Rydberg blockade on a 22-site patch of the honeycomb lattice, at detuning Δ = −1

22 atoms sit on a triangular grid of spacing 1 (dots are empty):
 1   2   .   3   .   .
   .   4   5   .   .   .
 6   7   .   8   9   .
   .  10  11   .  12  13
 .  14   .  15  16   .
   .  17  18   .  19   .
 .  20   .  21  22   .
A radius of 1.9 blockades 65 pairs. No such pair may be doubly excited. In units of half the Rabi frequency, H = −Σ σˣᵢ − Δk on the allowed configurations, where k counts excited atoms and Δ = −1. Bound the lowest energy E₀.

Bounds, including those on Hψ/ψ, ⟨k⟩ and the cliques' levels, are rounded outwards (lower ones down, upper ones up). Widths come from the printed bounds.

Keeping the blockade only inside the cliques {1,6}, {2,4,5,7}, {3}, {8,10,11,15}, {9,12,13,16}, {14,17,18,20}, {19,21,22} enlarges the space, which can only lower the energy. Each clique is then a superatom whose drive grows as √size, with lowest level −(−1 + √(1 + 4×4))/2 > −1.562, −(−1 + √(1 + 4×3))/2 > −1.303, −(−1 + √(1 + 4×2))/2 = −1 and −(−1 + √(1 + 4×1))/2 > −0.619, so E₀ ≥ −4×1.562 − 1.303 − 1 − 0.619 = −9.17.

Off-diagonal elements are ≤ 0, so E₀ ≥ min Hψ/ψ for any ψ > 0 (Barta). The N(k) configurations with k excitations leave at most F(k) atoms free to be excited. Take ψ = 0.43ᵏ. Then Hψ/ψ (last column) is lowest for an excited set that leaves the most free:
k | N | such a set | its free atoms | F | −k/0.43 + k − 0.43F ≥
0 | 1 | {} | {1…22} | 22 | −9.46
1 | 22 | {1} | {3,5,7…22} | 18 | −9.07
2 | 166 | {1,3} | {7,9…22} | 15 | −9.11
3 | 545 | {2,3,6} | {9,11…22} | 13 | −9.57
4 | 828 | {2,3,6,13} | {11,14,15,17…22} | 9 | −9.18
5 | 581 | {2,3,6,11,13} | {17,19,20,21,22} | 5 | −8.78
6 | 171 | {2,3,6,11,13,20} | {19,21,22} | 3 | −9.25
7 | 14 | {1,3,7,9,15,20,22} | {} | 0 | −9.28
So this ψ gives E₀ ≥ −9.57. From above, ψ = 0.35ᵏ weights the rows by N×0.1225ᵏ, mostly k = 0 (13.5%), k = 1 (36.5%), k = 2 (33.7%), k = 3 (13.6%) and k = 4 (2.5%). The unrounded weights give ⟨k⟩ ≥ 1.557, so E₀ ≤ −(−1 + 2/0.35)⟨k⟩ ≤ −7.34.

Now let ψ be any function of k. Barta gives E₀ ≥ −9.24 if every ratio r(k) = ψ(k+1)/ψ(k) has F(k)r(k) ≤ 9.24 + k − k/r(k−1). Rounding each down:
  r(0) = 9.24/22 → 0.42
  r(1) = (9.24 + 1 − 1/0.42)/18 → 0.4366
  r(2) = (9.24 + 2 − 2/0.4366)/15 → 0.4439
  r(3) = (9.24 + 3 − 3/0.4439)/13 → 0.4216
  r(4) = (9.24 + 4 − 4/0.4216)/9 → 0.4169
  r(5) = (9.24 + 5 − 5/0.4169)/5 → 0.4493
  r(6) = (9.24 + 6 − 6/0.4493)/3 → 0.6286
and finally 9.24 + 7 − 7/0.6286 ≈ 5.1 ≥ 0. This is a tridiagonal eigenproblem with squared off-diagonals (k+1)F(k) = 22, 36, 45, 52, 45, 30, 21. Rayleigh's upper bound replaces F(k) by its mean (k+1)N(k+1)/N(k), giving 22, 2²×166/22 ≈ 30.2, 3²×545/166 ≈ 29.5, 4²×828/545 ≈ 24.3, 5²×581/828 ≈ 17.5, 6²×171/581 ≈ 10.6, 7²×14/171 ≈ 4.01.

Barta's and Rayleigh's bounds, each optimized separately, with parameters counted after symmetry and widths relative to the 7.5115 that driving provably gains:
  ψ(k), from the two tridiagonal eigenvalues (7 parameters): [−9.2347, −7.3614], 25%
  a factor per excited atom (22 parameters): [−8.9187, −7.4937], 19%
  × a function of k (28 parameters, 0.1 s): [−8.2161, −7.4987], 9.6%
  × a factor per free atom (47 parameters, 0.6 s): [−7.5990, −7.5110], 1.2%
  eigenvector (all 2328 configurations): [−7.5116, −7.5115]

Eigenvectors also give E₀ ≥ −7.0917 at Δ = −1.25 and −7.9733 at −0.75. By concavity in Δ, the ground state's ⟨k⟩ lies between 4(7.5115 − 7.0917) = 1.6792 and 4(7.9733 − 7.5115) = 1.8472.